Frustrating spins 1/2 on a ring of 3 linked tetrahedra

All 12 sites have spin s = 1/2. H = Σ J Sᵢ·Sⱼ over 21 bonds:
J = 3 on 1–12, 4–5, 8–9
J = 1 on 1–2, 1–3, 1–4, 5–6, 5–7, 5–8, 9–10, 9–11, 9–12
J = x on 2–3, 2–4, 3–4, 6–7, 6–8, 7–8, 10–11, 10–12, 11–12
As x rises from 0, bound the first point x* at which the ground state's total spin changes.

Bounds are rounded outwards (lower ones down, upper ones up), and the intercepts and slopes of the states' lines are rounded up. Percentages come from the printed bounds.

Write H = A + xB. For x ≤ 0, Lieb–Mattis applies to the sublattices {1,5,9} and {2,3,4,6,7,8,10,11,12}, of spins 3×1/2 = 3/2 and 9×1/2 = 9/2, so S = 3. Let E be the lowest energy with S = 3, and F that of the other 6 sectors. Certified diagonalization (<0.1 s) gives, at x = 0:
S | multiplets | energy ≥ | slope ⟨B⟩ ≤
0 | 132 | −7.316 | 0.304
1 | 297 | −7.355 | 0.520
2 | 275 | −7.432 | 0.957
3 | 154 | −7.536 | 1.533
4 | 54 | −4.249 | 1.746
5 | 11 | −0.138 | 1.997
6 | 1 | 4.499 | 2.251

Split B into solvable pieces, with S(…) summing spins:
  0.5 S(2,3,4)² ≥ 0.5×(1/2)×(3/2) = 0.375; likewise S(6,7,8)² and S(10,11,12)²
Subtract the squares' s(s+1) terms, 4.5×0.75 = 3.375. So B ≥ 3×0.375 − 3.375 = −2.25. By Weyl, F ≥ −7.432 − 2.25x while E's state at x = 0 gives E ≤ −7.535 + 1.533x, so x* ≥ 0.103/3.783 ≥ 0.0272.

E and F are concave, so they lie above their chords and below their states' lines ⟨A⟩ + x⟨B⟩. The spin holds while one of E's lines is under F's chords, and has changed once one of F's lines is under E's chords. A coarse scan first finds the spin changed at x = 0.5, so start there.
x = 0.5: E ≥ −6.863 with line −7.422 + 1.119x, and F ≥ −7.989 (S = 0) with line −6.863 − 2.249x.
  −7.535 + 1.533x minus F's chord is −0.103 at 0 and 1.2205 at 0.5, so x* ≥ 0.5×0.103/1.3235 ≥ 0.038.
  −6.863 − 2.249x minus E's chord is 0.673 at 0 and −1.1245 at 0.5, so x* ≤ 0.5×0.673/1.7975 ≤ 0.19.
x = 0.1: E ≥ −7.386 with line −7.532 + 1.469x, and F ≥ −7.341 (S = 2) with line −7.426 + 0.861x.
  [0, 0.1] is safe: at worst, at 0.1, −7.385 < −7.341.
  −7.532 + 1.469x minus F's chord is −0.0441 at 0.1 and 1.1915 at 0.5, so x* ≥ 0.1 + 0.4×0.0441/1.2356 ≥ 0.114.
  −6.863 − 2.249x minus E's chord is 0.2981 at 0.1 and −1.1245 at 0.5, so x* ≤ 0.1 + 0.4×0.2981/1.4226 ≤ 0.184.
x = 0.2: E ≥ −7.243 with line −7.521 + 1.396x, and F ≥ −7.314 (S = 0) with line −6.863 − 2.249x.
  −7.532 + 1.469x minus F's chord is −0.0441 at 0.1 and 0.0758 at 0.2, so x* ≥ 0.1 + 0.1×0.0441/0.1199 ≥ 0.136.
  −7.426 + 0.861x minus E's chord is 0.0461 at 0.1 and −0.0108 at 0.2, so x* ≤ 0.1 + 0.1×0.0461/0.0569 ≤ 0.182.
x = 0.15: E ≥ −7.314 with line −7.528 + 1.433x, and F ≥ −7.299 (S = 2) with line −7.42 + 0.811x.
  [0.1, 0.15] is safe: at worst, at 0.15, −7.313 < −7.299.
  −7.528 + 1.433x minus F's chord is −0.01405 at 0.15 and 0.0726 at 0.2, so x* ≥ 0.15 + 0.05×0.01405/0.08665 ≥ 0.158.
  −7.42 + 0.811x minus E's chord is 0.01565 at 0.15 and −0.0148 at 0.2, so x* ≤ 0.15 + 0.05×0.01565/0.03045 ≤ 0.176.
x = 0.17: E ≥ −7.2847 with line −7.5257 + 1.4183x, and F ≥ −7.2828 (S = 2) with line −7.4171 + 0.7905x.
  [0.15, 0.17] is safe: at worst, at 0.17, −7.284 < −7.283.
  −7.5257 + 1.4183x minus F's chord is −0.001789 at 0.17 and 0.07196 at 0.2, so x* ≥ 0.17 + 0.03×0.001789/0.073749 ≥ 0.1707.
  −7.4171 + 0.7905x minus E's chord is 0.001985 at 0.17 and −0.016 at 0.2, so x* ≤ 0.17 + 0.03×0.001985/0.017985 ≤ 0.1734.
x = 0.175: E ≥ −7.2776 with line −7.5251 + 1.4145x, and F ≥ −7.2798 (S = 0) with line −7.299 + 0.1103x.
  −7.5251 + 1.4145x minus F's chord is −0.001835 at 0.17 and 0.0022375 at 0.175, so x* ≥ 0.17 + 0.005×0.001835/0.0040725 ≥ 0.1722.
  −7.4171 + 0.7905x minus E's chord is 0.001985 at 0.17 and −0.0011625 at 0.175, so x* ≤ 0.17 + 0.005×0.001985/0.0031475 ≤ 0.1732.
x = 0.1727: E ≥ −7.2809 with line −7.5254 + 1.4162x, and F ≥ −7.2807 (S = 2) with line −7.4166 + 0.7878x.
  [0.17, 0.1727] is safe: at worst, at 0.1727, −7.2808 < −7.2807.
  −7.5254 + 1.4162x minus F's chord is −0.00012226 at 0.1727 and 0.002235 at 0.175, so x* ≥ 0.1727 + 0.0023×0.00012226/0.00235726 ≥ 0.1728.

So 0.1728 ≤ x* ≤ 0.1732. The width is 0.23% of the lower end, and Weyl's bound reached 16% of that end. To first order in x, S = 1 would cross at (−7.355 + 7.536)/(1.533 − 0.52) ≈ 0.179. Classical spins start to cant near 0.333. Further diagonalization finds a ground state with S = 0 at x = 0.174, 0.5, 1, 1.5, 2, 3, 5 and 10.